Lower bounds from spin-reflection positivity for a C₁₁H₁₁ radical with one hexagon in the Hubbard model

The molecule is C₁₁H₁₁, with the SMILES [CH2]c1ccc(C=C)c(C=C)c1. Its 11 carbons, numbered in that order, have one π orbital each, and the 11 bonds are 1–2–…–7, 8–9–10, 2–11, 5–8 and 8–11. The Hamiltonian is H = −t Σ hᵢⱼ + U Σ nᵢ↑nᵢ↓, where hᵢⱼ = Σσ (c†ᵢσ cⱼσ + h.c.) hops along a bond. Here t = 1 and U = 2, so energies are in units of t.

E(M) is the lowest energy of this finite lattice model with 11 π electrons and Sᶻ = M, that is, with total spin at least M. We certify these energies and the spin gap.

Bounds are rounded outwards (lower ones down, upper ones up), unless marked ≈. Differences and percentages come from the printed numbers, and errors marked < are rounded up.

Atoms 1, 3, 5, 7, 9 and 11 form one sublattice, against five in the other, and we start from half the difference, M = 1/2. Exchange particles and holes for the down spins, with a sign on one sublattice. A state becomes a 462×462 matrix W, indexed by the occupations a of six up electrons and b of six down holes. H acts as L(W) = TW + WT + D∘W, where T is the spinless hopping, ∘ multiplies entries, and D(a, b) = 12 − 2a·b. The cross term is minus a Gram matrix.

Replacing a Hermitian W by |W| can't raise that term and changes no other, so some lowest state has W₀ ⪰ 0 (Lieb). If W ≻ 0 and L(W) ⪰ eW, then E(1/2) tr(W₀W) = tr(W₀L(W)) ≥ e tr(W₀W). This matrix form of Barta's bound needs only 462×462 factorizations for 213,444 amplitudes. The Hückel levels are ±2.288, ±1.618, ±1.414, ±0.874, ±0.618 and 0. W = 1 has L(W) = 2T, so the lowest six give e ≈ 2×(−6.812) = −13.624. The best determinant found gives −8.41960 and a converged Lanczos vector −9.14965. Errors below are measured from the latter, as shares of the correlation energy between the two, 0.73005.

The matrix exp(−βT) is a projected spin-density-wave state, and multiplying its entries by exp(−gD), a Gutzwiller factor, keeps it positive. With tr W² = 1 and δ = 10⁻⁷ added to the diagonal, the largest e and the Rayleigh quotient bracket E(1/2) (a dash is below −100):

β | g = 0 | g = 0.05 | g = 0.1 | g = 0.2 | g = 0.3
0.3 | [−10.9, −5.5] | [−11.1, −5.2] | [−11.3, −4.8] | [−11.6, −4.1] | [−11.9, −3.5]
0.5 | [−9.99, −7.3] | [−10.2, −7.0] | [−10.4, −6.7] | [−10.8, −6.0] | [−11.1, −5.2]
0.7 | [−22, −8.1] | [−9.92, −8.0] | [−9.83, −7.8] | [−10.3, −7.2] | [−10.6, −6.5]
1.5 | [–, −8.50] | [−43, −8.75] | [−18.9, −8.89] | [−9.60, −8.87] | [−9.83, −8.50]
3 | [–, −8.34] | [−62, −8.67] | [−31, −8.90] | [−22, −9.064] | [−17.9, −8.85]
10 | [–, −8.28] | [–, −8.62] | [–, −8.86] | [–, −9.03] | [–, −8.85]

The best lower bound here, at β = 1.5 and g = 0.2, errs by 62%, and the best upper bound, at β = 3 and g = 0.2, by 12%. The latter state's own lower bound is worse than that of W = 1. Lanczos vectors grown from W = 1 needn't be positive, so δ is tuned for their lower bounds.

steps | least eigenvalue of W | δ | E(1/2) ≥ | error | E(1/2) ≤ | error
4 | −0.04 | 0.1 | −10.95 | 247% | −7.282 | 256%
8 | −0.01 | 0.1 | −9.79 | 88% | −8.902 | 34%
12 | −0.01 | 0.3 | −11.19 | 279% | −9.120 | 4.1%
16 | −9×10⁻⁴ | 0.01 | −10.49 | 184% | −9.1473 | 0.32%
24 | −7×10⁻⁵ | 0.001 | −9.48 | 45% | −9.14963 | 0.0027%
32 | 9×10⁻⁷ | 3×10⁻⁵ | −9.165 | 2.1% | −9.14965 | <0.002%

After 86 Lanczos steps, W's eigenvalues begin 0.908, 0.217, 0.196, 0.153 and 0.124. With δ = 10⁻⁹ it proves −9.14966 ≤ E(1/2) ≤ −9.14965, in 2.8 s. Other sectors go the same way.

M | size of W | free electrons | E(M) ≥ | E(M) ≤ | E(M) − E(M − 1)
1/2 | 462 | −13.624 | −9.1497 | −9.1496 | –
3/2 | 330 | −12.388 | −8.3020 | −8.3019 | [0.8476, 0.8478]
5/2 | 165 | −10.640 | −7.1334 | −7.1333 | [1.1685, 1.1687]
7/2 | 55 | −7.812 | −5.2790 | −5.2789 | [1.8543, 1.8545]
9/2 | 11 | −4.576 | −3.0430 | −3.0429 | [2.2359, 2.2361]
11/2 | 1 | 0.000 | 0.0000 | 0.0000 | [3.0429, 3.0430]

So the ground state is a doublet, and the lowest state of higher spin is 0.8476 to 0.8478 above it, against 1.236 for free electrons.